Ground-state bootstrap of three coupled Kerr oscillators with two-photon driving

Bosonic modes a, b and c have, with no cut-off on the number of quanta,
  H = a†²a² − 2a†a − 0.25(a†² + a²) + b†²b² − 2b†b − 0.25(b†² + b²) + c†²c² − 2c†c − 0.25(c†² + c²) − (a†b + b†a) − (a†c + c†a).
Bound its lowest eigenvalue E₀ on both sides.

Bounds, including derived ones, are rounded outwards (lower ones down, upper ones up). Widths and growth factors come from the printed numbers.

Means are taken in a ground state, averaged over (a, b, c) → (−a, −b, −c), (b, c) → (c, b) and complex conjugation, so they are real. The equations of motion are
  [a, H] = 2a†a² − 0.5a† − 2a − b − c
  [b, H] = 2b†b² − a − 0.5b† − 2b
  [c, H] = 2c†c² − a − 0.5c† − 2c
Stationarity, ⟨[O, H]⟩ = 0, gives
  O = a²: 4⟨a†a³⟩ − 2⟨a²⟩ − ⟨a†a⟩ − 2⟨ab⟩ − 2⟨ac⟩ − 0.5 = 0
  O = a†b: −2⟨a†b†a²⟩ + 2⟨b†²ab⟩ − ⟨a†a⟩ + ⟨b†b⟩ + ⟨c†b⟩ = 0
  O = ab: 2⟨a†a²b⟩ + 2⟨b†ab²⟩ − ⟨a²⟩ − 4⟨ab⟩ − ⟨b†a⟩ − ⟨b²⟩ − ⟨bc⟩ = 0
  O = b²: 4⟨b†b³⟩ − 2⟨ab⟩ − 2⟨b²⟩ − ⟨b†b⟩ − 0.5 = 0
  O = c²: 4⟨c†c³⟩ − 2⟨ac⟩ − 2⟨c²⟩ − ⟨c†c⟩ − 0.5 = 0
No operator lowers the ground energy, so ⟨O†[H, O]⟩ ≥ 0:
  O = a: −2⟨a†²a²⟩ + 0.5⟨a²⟩ + 2⟨a†a⟩ + ⟨b†a⟩ + ⟨c†a⟩ ≥ 0
  O = a†: 2⟨a†²a²⟩ − 0.5⟨a²⟩ + 2⟨a†a⟩ − ⟨b†a⟩ − ⟨c†a⟩ − 2 ≥ 0
  O = b: −2⟨b†²b²⟩ + ⟨b†a⟩ + 0.5⟨b²⟩ + 2⟨b†b⟩ ≥ 0
  O = b†: 2⟨b†²b²⟩ − ⟨b†a⟩ − 0.5⟨b²⟩ + 2⟨b†b⟩ − 2 ≥ 0
  O = a†a: ⟨a²⟩ + ⟨b†a⟩ + ⟨c†a⟩ ≥ 0
  O = a†b: 2⟨a†²b†a²b⟩ − 2⟨a†b†²ab²⟩ + ⟨a†b†a²⟩ − 0.5⟨b†a²b⟩ + 0.5⟨a†ab²⟩ + 4⟨a†b†ab⟩ − ⟨b†²ab⟩ − ⟨b†c†ab⟩ − 2⟨b†²b²⟩ + ⟨b†a⟩ + 0.5⟨b²⟩ ≥ 0

By themselves, squares O†O with O above degree 2 add nothing, since their leading terms can't cancel. They count in the rows that impose both ⟨O†O⟩ ≥ 0 and ⟨O†[H, O]⟩ ≥ 0. The table has the least and greatest ⟨H⟩ that the constraints allow, for all O up to a degree, from exactly checked semidefinite duals. The width between them is relative to 2.10, the best upper bound's gain over the best coherent state, whose energy is about −11.142.

constraints | free moments | lower | upper | width | seconds
squares only | 46 | −13.43 | none | — | 0.06
both, degree 2 | 81 | −13.40 | −2.88 | 5.0 | 0.2
both, degree 3 | 272 | −13.282 | −11.26 | 0.96 | 11

A trial state with 18 oscillator states a mode gives E₀ ≤ −13.243. With constraints left out at degree 3, each bound's distance from the opposite end of the best interval, [−13.282, −13.243], grows by the factor in brackets:

restriction | lower | upper
O above degree 2 only annihilates | −13.38 (×3.5) | −2.98 (×5.1)
O above degree 2 has at most one creation operator | −13.336 (×2.4) | −3.60 (×4.8)
no O above degree 2 mixes modes | −13.37 (×3.3) | −5.05 (×4.1)
⟨O†[H, O]⟩ ≥ 0 only to degree 2, stationarity kept | −13.306 (×1.6) | −3.91 (×4.6)
⟨O†O⟩ only to degree 2 | −13.341 (×2.5) | −8.51 (×2.4)

With ⟨H⟩ at most the trial state's energy, the constraints bound other means, beside uncertified values.

mean of | certified at degree 3 | an optimum with squares only
a†a | [2.392, 2.454] | 2.44
b†b | [2.041, 2.099] | 2.09
a†²a² | [4.36, 4.63] | 4.49
a†² + a² | [3.36, 3.60] | 3.53
a†b + b†a | [4.14, 4.28] | 4.23
a†b† + ab | [3.50, 3.76] | 3.68
a†b†ab | [4.67, 4.93] | 4.86

The best coherent state, rounded to a = 1.5, b = 1.3 and c = 1.3, gives E₀ ≤ −11.100. The ratio ⟨a†²a²⟩/⟨a†a⟩² is in [0.723, 0.810], so the number distribution is narrower than Poisson's.